Two bosons on a ring with a sideways force

Two bosons (ħ = m = 1) move in the continuum on a ring of circumference 10, with −5 ≤ x ≤ 5, in the potential v(x) = −2 cos(πx/5). They have the softened dipolar repulsion w(r) = 0.5/(r² + 0.5625)^(3/2) along the chord r = (10/π)|sin(πΔx/10)|. E is the lowest level without flux. What does a flux Φ of half a quantum do?

Bounds, including those on w and one-particle levels, are rounded outwards (lower ones down, upper ones up). Gaps come from the printed numbers.

The lowest one-particle levels are:
Φ | orbital | free wavenumber | energy to first order in v | certified at least
0 | 1 | 0 | 0 + 0 | −1.569
0 | 2, 3 | ±(1/5)π | 0.197 + 0 ± 0 | −0.733, 0.045
0 | 4, 5 | ±(2/5)π | 0.790 + 0 ± 0 | 0.759, 1.364
½ | 1, 2 | ±(1/10)π | 0.049 + 0 ± 1.000 | −1.569, −0.733
Dropping w gives E ≥ −2 × 1.569 = −3.138, and w ≥ w(10/π) ≥ 0.014 raises that to −3.124.

A preliminary trial state gives E ≤ −2.67. Bazley's inequality w ≥ P[P(w + c)⁻¹P]⁻¹P − c holds for any projection P and shift c > 0. If P keeps the orbital products with energy under the cutoff −2.67 + c, all others stay at or above −2.67, and a finite matrix gives the bound. For the orbitals (1,1) alone, ⟨w⟩ ≈ 0.527 would become 1/0.6967 − 1 ≈ 0.435 at c = 1. The cutoff −1.67 keeps (1,1) and (1,2), where 1/(w + 1) ≈ [[0.697, 0], [0, 0.703]]. From unrounded entries and orbital energies, H becomes [[−2.702, 0], [0, −1.879]], which gives −2.702. The best trial state's main configurations in the first eight orbitals have these uncertified weights.
orbitals | energy | in that matrix's lowest state | in the best trial state
(1,1) | −2 × 1.569 = −3.138 | 1.0000 | 0.9659
(1,3) | −1.569 + 0.045 = −1.524 | left out | 0.0162
(2,2) | −2 × 0.733 = −1.466 | left out | 0.0146
(2,4) | −0.733 + 0.759 = 0.026 | left out | 0.0012
(3,3) | 2 × 0.045 = 0.090 | left out | 0.0008
(1,5) | −1.569 + 1.364 = −0.205 | left out | 0.0004
(3,5) | 0.045 + 1.364 = 1.409 | left out | 0.0002
all others | – | under 0.0005 | 0.0007

Rayleigh–Ritz gives upper bounds, and gaps are relative to w's effect, 0.467.
c | cutoff | states | lower | upper | gap | time
1 | −1.67 | 2 | −2.702 | −2.609 | 20% | 70 ms
3 | 0.33 | 9 | −2.6749 | −2.6655 | 2.0% | 70 ms
5 | 2.33 | 22 | −2.6720 | −2.6682 | 0.81% | 80 ms
10 | 7.33 | 65 | −2.67081 | −2.67026 | 0.12% | 90 ms
30 | 27.33 | 229 | −2.6706484 | −2.6706386 | 0.0021% | 0.19 s
At the fixed cutoff 7.33, c = 0.5 gives −2.67624, c = 5 gives −2.67130, c = 10 gives −2.67081 and c = 11 gives only the omitted states' 7.33 − 11 = −3.67. Altogether −2.6706484 ≤ E ≤ −2.6706386.

The same method encloses the other state.
state | bound without w | main orbitals and weight | lower | upper | minus E
lowest level at Φ = ½ | −3.138 | (1,1), 97% | −2.6706466 | −2.6706368 | [−0.0000080, 0.0000116]
These enclosures do not resolve the ground state's shift, though the diamagnetic inequality says that it cannot be negative.

Other repulsions give:
w | ground state at Φ = 0 | at Φ = ½ | shift
0.05/(r² + 0.5625)^(3/2) | [−3.08469, −3.08468] | [−3.08469, −3.08468] | [−0.00001, 0.00001]
0.125/(r² + 0.5625)^(3/2) | [−3.00868, −3.00866] | [−3.00867, −3.00866] | [−0.00001, 0.00002]
0.25/(r² + 0.5625)^(3/2) | [−2.88810, −2.88808] | [−2.88809, −2.88808] | [−0.00001, 0.00002]
0.75/(r² + 0.5625)^(3/2) | [−2.48501, −2.48499] | [−2.48500, −2.48498] | [−0.00001, 0.00003]